Choosing N-representability conditions beyond P, Q and G: 8 electrons in 6 orbitals of the cation O[C+]=S

The cation CHOS⁺ (SMILES O[C+]=S). Bond lengths in Å: O–C 1.22; C–S 1.51; O–H 0.98. We keep 8 electrons in 6 localized RHF/6-31G orbitals, and freeze the other 22. Filled in the mean field: 1 = σ(O–H), 2 = sp(O), 3 = p(O), 4 = π(C–S). Empty: 5 = π*(O–C–S), 6 = σ*(O–H).

H = Σ h_pq E_pq + ½ Σ (pq|rs)(E_pq E_rs − δ_qr E_ps), where E_pq = a_p†a_q + b_p†b_q, and a and b annihilate up and down electrons. Our bounds are for this finite model, defined by these rounded integrals, with h_pq = h_qp, (pq|rs) = (qp|rs) = (rs|pq) and all others zero. Repulsion integrals under 5 were replaced by their mean field. All energies are in millihartree.
h11 = −4967, h22 = −4809, h33 = −4577, h44 = −2543, h55 = −2912, h66 = −3325, h12 = −255, h16 = −708, h26 = −89, h34 = −100, h35 = −572, h45 = 448
(11|11) = 840, (11|22) = 608, (11|33) = 630, (11|44) = 214, (11|55) = 341, (11|66) = 684, (22|22) = 860, (22|33) = 669, (22|44) = 228, (22|55) = 363, (22|66) = 497, (33|33) = 705, (33|44) = 251, (33|55) = 399, (33|66) = 499, (44|44) = 433, (44|55) = 392, (44|66) = 188, (55|55) = 474, (55|66) = 281, (66|66) = 677
(12|12) = 41, (13|13) = 55, (15|15) = 12, (16|16) = 165, (23|23) = 70, (25|25) = 15, (26|26) = 25, (34|34) = 12, (35|35) = 82, (36|36) = 20, (45|45) = 106, (56|56) = 5
(11|12) = 42, (11|16) = 103, (11|26) = 39, (11|35) = 136, (11|45) = −74, (22|12) = 34, (22|16) = 157, (22|26) = 20, (22|35) = 145, (22|45) = −78, (33|12) = 21, (33|16) = 150, (33|26) = 15, (33|35) = 138, (33|45) = −91, (44|12) = −12, (44|16) = 23, (44|26) = −7, (44|35) = −53, (44|45) = 22, (55|12) = −10, (55|16) = 59, (55|34) = 28, (55|35) = −31, (55|45) = −78, (66|12) = 32, (66|16) = −13, (66|26) = 32, (66|35) = 102, (66|45) = −56
(12|16) = 11, (12|26) = 28, (12|34) = −6, (12|35) = 20, (13|14) = −5, (13|15) = 23, (13|23) = 31, (13|25) = 16, (13|36) = 27, (13|56) = 14, (15|23) = 16, (15|25) = 7, (15|36) = 12, (15|56) = 6, (16|26) = 7, (16|35) = 48, (16|45) = −16, (23|24) = −6, (23|25) = 30, (23|36) = 15, (23|56) = 9, (25|36) = 8, (26|35) = 13, (34|35) = −16, (34|45) = −31, (36|56) = 9

How cheaply can we bound the energy E of the lowest singlet to within 0.07? The variational 2-RDM (two-electron reduced density matrix) lower bound, or bootstrap, is a semidefinite program. Its unknowns are the one- and two-body moments (expectation values), and it minimizes ⟨H⟩ under conditions that the true state meets. The moments that it finds, the minimizer, need not be those of any state. They can be taken real, and averaged over spin rotations and the changes of orbitals' signs that leave H unchanged. We start with the sum rules ⟨N⟩ = 8, ⟨E_pq N⟩ = 8⟨E_pq⟩ and ⟨S²⟩ = 0, and with ⟨O†O⟩ ≥ 0 for every O that removes two electrons (the P condition), adds two (Q) or moves one (G). At each step we try further conditions, going on to larger ones, up to a limit, if none gains much. We shortlist them by their results, and from that list keep the cheapest that meets the target, or else the cheapest that gains at least three quarters as much as the best.

For orbital 1, say, α1 = a1†a1, β1 = b1†b1, α1′ = 1 − α1, n1 = E11, m1 = 2 − n1, S1 is its spin, and z1, s1 and d1 project on zero, single and double occupation. A configuration lists the number of electrons in each orbital. The upper bound comes from a trial state, here the lowest singlet eigenvector, at −20948.444. Its main configurations, with their weights rounded down, are 222200 96.4%, 222020 2.0%, 022202 0.55%, 220220 0.37%, 121211 0.21%, 222110 0.20%. Numbers are computed in floating point unless they are called proved. Proved bounds are rounded outwards. Unproved energies and gains can be off by 1 in their last digit, as we round them so that they add up. Working uses the printed numbers, an expectation value given without working uses the unrounded moments, and a 0 may be a small number rounded.

Step 1. P, Q and G give −20949.832, which leaves a gap of 1.388. We show a few of the moments, rounded, in units of 10⁻⁴. We mostly pick ones that differ a lot from the trial state's, or that a test below depends on.
moment | meaning | trial state | minimizer
m4n5 | holes in π(C–S) times electrons in π*(O–C–S) | 849 | 890
m4n6 | holes in π(C–S) times electrons in σ*(O–H) | 13 | 172
n5n6 | electrons in π*(O–C–S) times electrons in σ*(O–H) | 37 | 223
S1·S5 | spin correlation of σ(O–H) and π*(O–C–S) | 5 | 17
S5·S6 | spin correlation of π*(O–C–S) and σ*(O–H) | −8 | −26
E53² | a pair from p(O) to π*(O–C–S) | −1201 | −1296
E61² | a pair from σ(O–H) to σ*(O–H) | −1508 | −1569
Against the trial state, the minimizer changes the terms of H that move no electrons by +2.10. Among the others, it saves most on moving a pair from σ(O–H) to σ*(O–H) (−1.00), then a pair from p(O) to π*(O–C–S) (−0.77), then an electron from p(O) to π*(O–C–S) (−0.41).
With K = n5 + n6 electrons excited, ⟨K(K − 1)⟩/⟨K⟩ would be 1 for double excitations alone. It is 0.99 in the trial state and 1.47 in the minimizer, whose excitations come in larger bunches.

Erdahl's T1 condition is ⟨O†O + OO†⟩ ≥ 0 for any sum O of products of three annihilators. The three-body terms cancel. T2 is like T1, but for products of a creator followed by two annihilators. The negative eigenvalues of the whole T1 matrix, over spin orbitals, add up to −207 in those units, with most weight on products of the orbitals 155 (18%), 446 (14%), 455 (12%) and 355 (9%). Those of T2 add up to −1872, led by 5†46 (9%), 4†15 (6%), 5†45 (4%) and 5†16 (4%).

To find the numbered tests, we scan thousands of simple inequalities at the minimizer, and pick a few that it breaks, favouring short ones with a large estimated gain. For contrast, we sometimes add one that it meets.

(1) This tests the amplitude for moving a pair from p(O) to π*(O–C–S) with the T1 operators u = a4a5b5, v = a3b3a4 and w = a3a5b5, writing (u,v) for ⟨u†v + vu†⟩.
(u,u) = ⟨α4α5β5 + α4′α5′β5′⟩ = ⟨½ m4 + d5 − ½ m4n5⟩ = ½(457) + 251 − ½(890) = 34.5
(v,v) = ⟨α3β3α4 + α3′β3′α4′⟩ = ⟨1 − m3 − ½ m4 + z3 + ½ m3m4⟩ = 10000 − 119 − ½(457) + 48 + ½(42) = 9721.5
(w,w) = ⟨α3α5β5 + α3′α5′β5′⟩ = ⟨½ m3 + d5 − ½ m3n5⟩ = ½(119) + 251 − ½(216) = 202.5
(u,v) = ⟨a5†b5†b3a3⟩ = ⟨½ E53²⟩ = ½(−1296) = −648
(u,w) = ⟨−a4†a3 + a4†a3α5 + a4†a3β5⟩ = ⟨−½ E43 + ½ E43n5⟩ = −½(46) + ½(95) = 24.5
(v,w) = ⟨−a5†b5†b3a4⟩ = ⟨−½ E53E54⟩ = −½(203) = −101.5
For O = 15u + v − w, (O,O) = 225(34.5) + 9721.5 + 202.5 + 30(−648) − 30(24.5) − 2(−101.5) = −2285.5, which is impossible. The trial state gives 393.

(2) An odd number of electrons in σ(O–H), π*(O–C–S) and σ*(O–H) leaves a net spin. With Y = m1 + n5 − n6 − 1 and T = S1 + S5 + S6, Y + 2Tz is odd, so its square is at least 1, and averaging over rotations gives 3Y² + 4T² ≥ 3.
⟨Y²⟩ = ⟨1 − m1 − n5 + 3 n6 + 2 z1 + 2 d5 + 2 d6 + 2 m1n5 − 2 m1n6 − 2 n5n6⟩ = 10000 − 154 − 560 + 3(178) + 2(63) + 2(251) + 2(69) + 2(167) − 2(284) − 2(223) = 9906
⟨T²⟩ = ⟨¾ s1 + ¾ s5 + ¾ s6 + 2 S1·S5 + 2 S1·S6 + 2 S5·S6⟩ = ¾(28) + ¾(58) + ¾(40) + 2(17) + 2(−19) + 2(−26) = 38.5
⟨3Y² + 4T² − 3⟩ = 3(9906) + 4(38.5) − 30000 = −128, which is impossible. The trial state gives 63.

(3) Let T = S2 + S3 + S5, the spin of sp(O), p(O) and π*(O–C–S), and X = s5 − s2 − s3. If just 5 is singly occupied, X = 1 and a spin is left over, so T² ≥ ¾. Otherwise X ≤ 0. So T² ≥ ¾X.
⟨T² − ¾X⟩ = ⟨(3/2) s2 + (3/2) s3 + 2 S2·S3 + 2 S2·S5 + 2 S3·S5⟩ = (3/2)(1) + (3/2)(24) + 2(0) + 2(0) + 2(−16) = 5.5, so it holds. The trial state gives 10.3.

(4) The spin of π*(O–C–S) can couple to σ(O–H) only while that holds one electron, and S1·S5 is −¾ in a singlet and ¼ in a triplet. So S1·S5 ≤ ¼ s1.
⟨¼ s1 − S1·S5⟩ = ¼(28) − 17 = −10, which is impossible. The trial state gives 2.6. Mixing in 10/12.6 ≈ 79% of the trial state would repair it, so alone it can close at most that much of the gap.

Braces limit O to some orbitals. Three sets in braces give the orbitals for each of O's three factors. Doublet or quartet limits O to that spin. We can ask that a few orbitals have a positive reduced density matrix, with only the electron numbers and spins that the other orbitals can complete. Its higher moments are new unknowns, shared with any other condition on those orbitals.
A condition's cost is its number of Lagrange multipliers: one for an equation or inequality, and r(r + 1)/2 for each spin block with r rows, which makes 2034 for P, Q and G. Its least eigenvalue is that of its matrix at the current minimizer, in the moments' units, with a row for each distinct product of operators. Its gain is the rise in the bound when we add it and solve again. A density matrix has a row for each allowed state. Higher moments are chosen to make the least eigenvalue as large as possible, even where kept conditions share them.
To search for good orbitals for a type of condition, we estimate the gains of many choices, solve with up to three of the most promising, and list the best. Other candidates may just take the orbitals of a numbered test. In all we solve with 19 conditions, and list 10.
condition | cost | least eigenvalue | gain
(4) alone | 1 | – | 0.069
density matrix of {1,5} | 15 | −4.9 | 0.069
T2 on {1,5} | 39 | −9.1 | 0.039
(2) for every choice of orbitals | 60 | – | 0.081
density matrix of {3,4,5} | 91 | −1.4 | 0.338
density matrix of {1,5,6} | 91 | −3.9 | 0.418
density matrix of {2,3,5} | 91 | −0.03 | 0.001
T1 on {3,4,5,6} | 220 | −15 | 0.342
T2 on {1,3,5}†{1,3}{5,6} | 378 | −14 | 0.448
quartet T2 on {3,5,6}†{1,3,4}{3,4,5,6} | 378 | −10 | 0.599
We keep quartet T2 on {3,5,6}†{1,3,4}{3,4,5,6}, and the gap falls to 0.789.

Step 2. The unit is now 10⁻⁵.
moment | meaning | trial state | minimizer
z1 | σ(O–H) empty | 579 | 624
m1n6 | holes in σ(O–H) times electrons in σ*(O–H) | 2604 | 2764
m4n6 | holes in π(C–S) times electrons in σ*(O–H) | 128 | 720
n5n6 | electrons in π*(O–C–S) times electrons in σ*(O–H) | 374 | 1113
E61² | a pair from σ(O–H) to σ*(O–H) | −15081 | −15520
⟨K(K − 1)⟩/⟨K⟩ is 1.20, against 0.99 in the trial state.

The negative eigenvalues of T1 add up to −507, led by 355 (20%), 455 (17%), 166 (14%) and 155 (9%). Those of T2 add up to −6492, led by 5†16 (5%), 1†16 (4%), 1†15 (4%) and 5†46 (3%).

(5) W = 2 S1·S6 + S1·S3 vanishes unless σ(O–H) has an unpaired electron. If only orbital 6 has one too, W ≥ −3/2, and if only 3 has, W ≥ −¾. If both have, W is ¾ in the quartet and −¾ ± ½√3 in the doublets. So, rounding down, W ≥ −(13/8) s1.
⟨(13/8) s1 + 2 S1·S6 + S1·S3⟩ = (13/8)(249) + 2(−171) + (−87) ≈ −24.4, which is impossible. The trial state gives 22.3. So alone it can close at most 24.4/46.7 ≈ 52% of the gap.

(6) This tests the amplitude for moving two electrons from σ(O–H) and π*(O–C–S) to p(O) and σ*(O–H) with the T2 operators u = b1†a1a6 and v = b3†a1a5.
(u,u) = ⟨α1β1′α6 + α1′β1α6′⟩ = ⟨½ m1 − z1 + ⅔ S1·S6⟩ = ½(1497) − 624 + ⅔(−171) = 10.5
(v,v) = ⟨α1β3′α5 + α1′β3α5′⟩ = ⟨½ m1 − ¼ m1m3 − ¼ m1n5 + ¼ m3n5 + ⅓ S1·S3 + ⅓ S1·S5 + ⅓ S3·S5⟩ = ½(1497) − ¼(283) − ¼(964) + ¼(1928) + ⅓(−87) + ⅓(73) + ⅓(−155) ≈ 862
(u,v) = ⟨−a6†b3†b1a5⟩ = ⟨−⅓ E31E65 − ⅙ E61E35⟩ = −⅓(−1104) − ⅙(1237) ≈ 162
For O = 6u − v, (O,O) = 36(10.5) + 862 − 12(162) = −704, which is impossible. The trial state gives 216. So alone it can close at most 704/920 ≈ 77% of the gap.

(7) An odd number of electrons in σ(O–H) and sp(O) leaves a net spin. With Y = m1 + m2 − 2 n6 + 1 and T = S1 + S2, Y + 2Tz is odd, so 3Y² + 4T² ≥ 3.
⟨Y²⟩ = ⟨1 + 3 m1 + 3 m2 + 2 z1 + 2 z2 + 8 d6 + 2 m1m2 − 4 m1n6 − 4 m2n6⟩ = 100000 + 3(1497) + 3(95) + 2(624) + 2(29) + 8(653) + 2(19) − 4(2764) − 4(160) = 99648
⟨T²⟩ = ⟨¾ s1 + ¾ s2 + 2 S1·S2⟩ = ¾(249) + ¾(37) + 2(−3) = 208.5
⟨3Y² + 4T² − 3⟩ = 3(99648) + 4(208.5) − 300000 = −222, which is impossible. The trial state gives 374.

A triangle inequality says that the probabilities of an occupation pattern on three spin orbitals and of its opposite have a nonnegative sum. The Brillouin conditions are ⟨[H, E_pq]⟩ = 0, which holds in any eigenstate.
We solve with 20 conditions, and list 12. From a long list like this one we also drop some at random, but never the best of all.
condition | cost | least eigenvalue | gain
(6) alone | 1 | – | 0.045
(5) alone | 1 | – | 0.008
(6) with any coefficients | 3 | −19 | 0.045
Brillouin conditions | 15 | – | 0.002
(7) for every choice of orbitals | 60 | – | 0.020
density matrix of {1,2,6} | 91 | −1.6 | 0.047
density matrix of {1,5,6} | 91 | −12 | 0.140
(5) for every choice of orbitals | 120 | – | 0.008
T1 on {1,2,3,6} | 220 | −24 | 0.105
quartet T2 on {1,3,5,6} | 300 | −69 | 0.147
T2 on {1,3,6}†{1,2}{5,6} | 378 | −23 | 0.074
all triangle inequalities | 440 | 7.0 | 0.000
We keep the density matrix of {1,5,6}, and the gap falls to 0.649.

Step 3. The unit is now 10⁻⁴.
moment | meaning | trial state | minimizer
m3n5 | holes in p(O) times electrons in π*(O–C–S) | 181 | 189
m4n6 | holes in π(C–S) times electrons in σ*(O–H) | 13 | 32
n5n6 | electrons in π*(O–C–S) times electrons in σ*(O–H) | 37 | 71
E61² | a pair from σ(O–H) to σ*(O–H) | −1508 | −1533
E54n6 | an electron from π(C–S) to π*(O–C–S), times electrons in σ*(O–H) | −13 | −36

The negative eigenvalues of T1 add up to −32, led by 355 (20%), 455 (19%), 166 (14%) and 156 (9%). Those of T2 add up to −438, led by 1†16 (4%), 4†46 (4%), 4†14 (3%) and 1†15 (3%).

(8) An odd number of electrons in p(O) and π(C–S) leaves a net spin. With Y = m3 + m4 − 2 n5 + 1 and T = S3 + S4, Y + 2Tz is odd, so 3Y² + 4T² ≥ 3.
⟨Y²⟩ = ⟨1 + 3 m3 + 3 m4 + 2 z3 + 2 z4 + 8 d5 + 2 m3m4 − 4 m3n5 − 4 m4n5⟩ = 10000 + 3(109) + 3(440) + 2(41) + 2(206) + 8(245) + 2(5) − 4(189) − 4(854) = 9939
⟨T²⟩ = ⟨¾ s3 + ¾ s4 + 2 S3·S4⟩ = ¾(27) + ¾(28) + 2(−2) ≈ 37
⟨3Y² + 4T² − 3⟩ = 3(9939) + 4(37) − 30000 = −35, which is impossible. The trial state gives 37.

(9) This tests the amplitude for moving an electron from π(C–S) to π*(O–C–S) with the T2 operators u = b4†a4a6, v = b4†a1a4, w = b5†a4a6 and x = b3†a4a6.
(u,u) = ⟨α4β4′α6 + α4′β4α6′⟩ = ⟨½ m4 − z4 + ⅔ S4·S6⟩ = 11
(v,v) = ⟨α1α4β4′ + α1′α4′β4⟩ = ⟨½ m4 − z4 + ⅔ S1·S4⟩ = 17
(w,w) = ⟨α4β5′α6 + α4′β5α6′⟩ = ⟨½ n6 + ¼ m4n5 − ¼ m4n6 − ¼ n5n6 + ⅓ S4·S5 + ⅓ S4·S6 + ⅓ S5·S6⟩ = 258
(x,x) = ⟨β3′α4α6 + β3α4′α6′⟩ = ⟨½ m4 − ¼ m3m4 + ¼ m3n6 − ¼ m4n6 + ⅓ S3·S4 + ⅓ S3·S6 + ⅓ S4·S6⟩ = 221
(u,v) = ⟨a6†a1α4′ − a6†a1β4′⟩ = ⟨−⅙ E61m4 + ⅓ E64E41⟩ = −1
(u,w) = ⟨b5†b4α4′ − b5†b4α6⟩ = ⟨½ E54m4 − ⅓ E54n6 − ⅙ E64E56⟩ = 55
(u,x) = ⟨b4†b3α4′ − b4†b3α6⟩ = ⟨½ m4E43 − ⅓ E43n6 − ⅙ E63E46⟩ = 13
(v,w) = ⟨a6†b4†b5a1⟩ = ⟨⅙ E41E65 + ⅓ E61E45⟩ = −26
(v,x) = ⟨a6†b4†b3a1⟩ = ⟨⅙ E41E63 + ⅓ E61E43⟩ = −5
(w,x) = ⟨b5†b3α4′ − b5†b3α6⟩ = ⟨⅓ E53m4 − ⅓ E53n6 − ⅙ E54E43 − ⅙ E63E56⟩ = −10
For O = 12u − 4v − 3w − x, (O,O) = 144(11) + 16(17) + 9(258) + 221 − 96(−1) − 72(55) − 24(13) + 24(−26) + 8(−5) + 6(−10) = −501, which is impossible. The trial state gives 287.

T2′ extends T2 by letting each of its two squares add its own single annihilators, on any of the same orbitals, to O.
We solve with 25 conditions, and list 11.
condition | cost | least eigenvalue | gain
T2 on {1,2} | 39 | 0.98 | 0.000
(8) for every choice of orbitals | 60 | – | 0.021
density matrix of {3,4,5} | 91 | −0.24 | 0.068
T2 on {3,4,5}†{4}{1,6} | 99 | −3.3 | 0.059
T1 on {1,2,3,6} | 220 | −2.0 | 0.083
quartet T2 on {1,3,4,5}†{1,5,6}{3,5,6} | 300 | −2.4 | 0.098
quartet T2 on {1,3,5,6} | 300 | −3.0 | 0.070
T2 on {3,4}†{1,6}{3,4,5} | 378 | −5.8 | 0.116
density matrix of {1,2,3,6} | 507 | −0.18 | 0.237
T2′ on {3,4}†{1,6}{3,4,5} | 673 | −5.9 | 0.125
T1 on {1,2,3,5,6} | 875 | −2.3 | 0.111
We keep the density matrix of {1,2,3,6}, and the gap falls to 0.412.

Step 4. The unit is now 10⁻⁵.
moment | meaning | trial state | minimizer
z4 | π(C–S) empty | 2049 | 2065
m4n6 | holes in π(C–S) times electrons in σ*(O–H) | 128 | 306
n5n6 | electrons in π*(O–C–S) times electrons in σ*(O–H) | 374 | 614
E61² | a pair from σ(O–H) to σ*(O–H) | −15081 | −15265
E43n5 | an electron from p(O) to π(C–S), times electrons in π*(O–C–S) | 834 | 967
Against the trial state, the minimizer changes the terms of H that move no electrons by +0.89. Among the others, it saves most on moving a pair from σ(O–H) to σ*(O–H) (−0.30), then two electrons from sp(O) and p(O) to π*(O–C–S) and σ*(O–H) (−0.23), then an electron from p(O) to π*(O–C–S) (−0.15).

The negative eigenvalues of T1 add up to −213, led by 355 (23%), 456 (19%), 156 (14%) and 455 (11%). Those of T2 add up to −3150, led by 4†35 (6%), 3†35 (4%), 3†14 (4%) and 5†16 (4%).

(10) This tests the amplitude for moving an electron from p(O) to π(C–S) with the T2 operators u = b4†a4a5, v = b3†a3a5, w = b6†a5a6 and x = b4†a3a5.
(u,u) = ⟨α4β4′α5 + α4′β4α5′⟩ = ⟨½ m4 − z4 + ⅔ S4·S5⟩ = 13
(v,v) = ⟨α3β3′α5 + α3′β3α5′⟩ = ⟨½ m3 − z3 + ⅔ S3·S5⟩ = 29
(w,w) = ⟨α5α6β6′ + α5′α6′β6⟩ = ⟨½ n6 − d6 + ⅔ S5·S6⟩ = 113
(x,x) = ⟨α3β4′α5 + α3′β4α5′⟩ = ⟨½ m3 − ¼ m3m4 − ¼ m3n5 + ¼ m4n5 + ⅓ S3·S4 + ⅓ S3·S5 + ⅓ S4·S5⟩ = 2062
(u,v) = ⟨−a3†b4†b3a4⟩ = ⟨⅔ S3·S4⟩ = −4
(u,w) = ⟨a4†b6†b4a6⟩ = ⟨−⅔ S4·S6⟩ = 15
(u,x) = ⟨−a4†a3 + a4†a3β4′ + a4†a3α5⟩ = ⟨−½ E43 + ½ m4E43 + ⅙ E43n5 − ⅙ E53E45⟩ = 163
(v,w) = ⟨a3†b6†b3a6⟩ = ⟨−⅔ S3·S6⟩ = −31
(v,x) = ⟨b4†b3α3′ − b4†b3α5⟩ = ⟨½ E43m3 − ⅓ E43n5 − ⅙ E53E45⟩ = −166
(w,x) = ⟨a6†b4†b6a3⟩ = ⟨⅙ E43n6 + ⅓ E63E46⟩ = 0
For O = 8u − 5v − 2w − x, (O,O) = 64(13) + 25(29) + 4(113) + 2062 − 80(−4) − 32(15) − 16(163) + 20(−31) + 10(−166) + 4(0) = −977, which is impossible. The trial state gives 479.

We solve with 13 conditions, and list 7.
condition | cost | least eigenvalue | gain
(10) with any coefficients | 10 | −10 | 0.014
T2 on {3,4}†{1,6}{4,5} | 172 | −17 | 0.037
T2 on {3,4,5} | 423 | −16 | 0.019
density matrix of {3,4,5,6} | 507 | −2.0 | 0.177
T2′ on {3,4}†{1,6}{3,4,5} | 673 | −30 | 0.093
quartet T2 on {1,3,4,5}†{1,4,5,6}{3,4,5,6} | 820 | −45 | 0.160
T1 on {1,3,4,5,6} | 875 | −25 | 0.035
We keep the density matrix of {3,4,5,6}, and the gap falls to 0.235.

Step 5.
moment | meaning | trial state | minimizer
m2m4 | holes in sp(O) times holes in π(C–S) | 3 | 35
m4n6 | holes in π(C–S) times electrons in σ*(O–H) | 128 | 183
n5n6 | electrons in π*(O–C–S) times electrons in σ*(O–H) | 374 | 448
E61² | a pair from σ(O–H) to σ*(O–H) | −15081 | −15223
E61E53 | electrons from σ(O–H) to σ*(O–H) and from p(O) to π*(O–C–S) | −8516 | −8760

The negative eigenvalues of T1 add up to −139, led by 456 (18%), 156 (18%), 356 (14%) and 355 (11%). Those of T2 add up to −1985, led by 5†16 (4%), 5†56 (4%), 4†46 (3%) and 6†56 (3%).

We solve with 18 conditions, and list 7.
condition | cost | least eigenvalue | gain
T2 on {1,2} | 39 | 7.4 | 0.000
density matrix of {1,2,5} | 91 | −0.52 | 0.004
quartet T2 on {3,4,5}†{1,5,6}{4,5,6} | 171 | −15 | 0.044
T2 on {3,4,5}†{4}{1,2,6} | 216 | −8.4 | 0.014
density matrix of {1,3,5,6} | 507 | −1.7 | 0.077
T1 on {1,3,4,5,6} | 875 | −22 | 0.019
T2 on {1,3,4,5,6}†{1,6}{1,3,4} | 1865 | −15 | 0.044
We keep the density matrix of {1,3,5,6}, and the gap falls to 0.158.

Step 6.
moment | meaning | trial state | minimizer
m2m4 | holes in sp(O) times holes in π(C–S) | 3 | 40
m2n5 | holes in sp(O) times electrons in π*(O–C–S) | 28 | 68
m4n6 | holes in π(C–S) times electrons in σ*(O–H) | 128 | 174
E61² | a pair from σ(O–H) to σ*(O–H) | −15081 | −15196
E61E54 | electrons from σ(O–H) to σ*(O–H) and from π(C–S) to π*(O–C–S) | 3865 | 4184

The negative eigenvalues of T1 add up to −68, led by 456 (42%), 455 (16%), 166 (9%) and 356 (9%). Those of T2 add up to −1102, led by 4†46 (6%), 4†14 (5%), 4†45 (4%) and 1†45 (4%).

We solve with 9 conditions, and list 5.
condition | cost | least eigenvalue | gain
T1 on {1,2,3,4} | 220 | 96613 | 0.000
T2 on {3,4,5}†{1,6}{4,5} | 378 | −14 | 0.041
all triangle inequalities | 440 | 4.6 | 0.000
density matrix of {1,4,5,6} | 507 | −1.0 | 0.104
T2 on {1,3,4,5,6}†{1,6}{1,3,4} | 1865 | −15 | 0.040
We keep the density matrix of {1,4,5,6}, and the gap falls to 0.054.

These six additions cost 2497, and meet the target. Leaving out each addition in turn would lose 0.000, 0.000, 0.103, 0.060, 0.112 and 0.104. So quartet T2 on {3,5,6}†{1,3,4}{3,4,5,6}, the costliest that the target can spare, could now be dropped, which would save 378 and leave a gap of 0.054. For comparison, P, Q and G would leave 0.603 with all of T1 at a cost of 2695, or 0.016 with all of T2′ at a cost of 30201.

For the conditions that we kept, the Lagrange multipliers write H as a constant plus terms with nonnegative expectation values (a sum-of-squares certificate, too long to print). Rounding them and the trial state, checking in exact arithmetic and rounding the result outwards proves −20948.499 ≤ E ≤ −20948.443.
Evaluating the certificate in the trial state shows where the remaining gap is, rounded so as to add up: 0.001 in P, 0.006 in Q, 0.030 in G, 0.003 in the density matrix of {1,2,3,6}, 0.003 in the density matrix of {3,4,5,6}, 0.006 in the density matrix of {1,3,5,6} and 0.005 in the density matrix of {1,4,5,6}. The other conditions have under 0.001 each.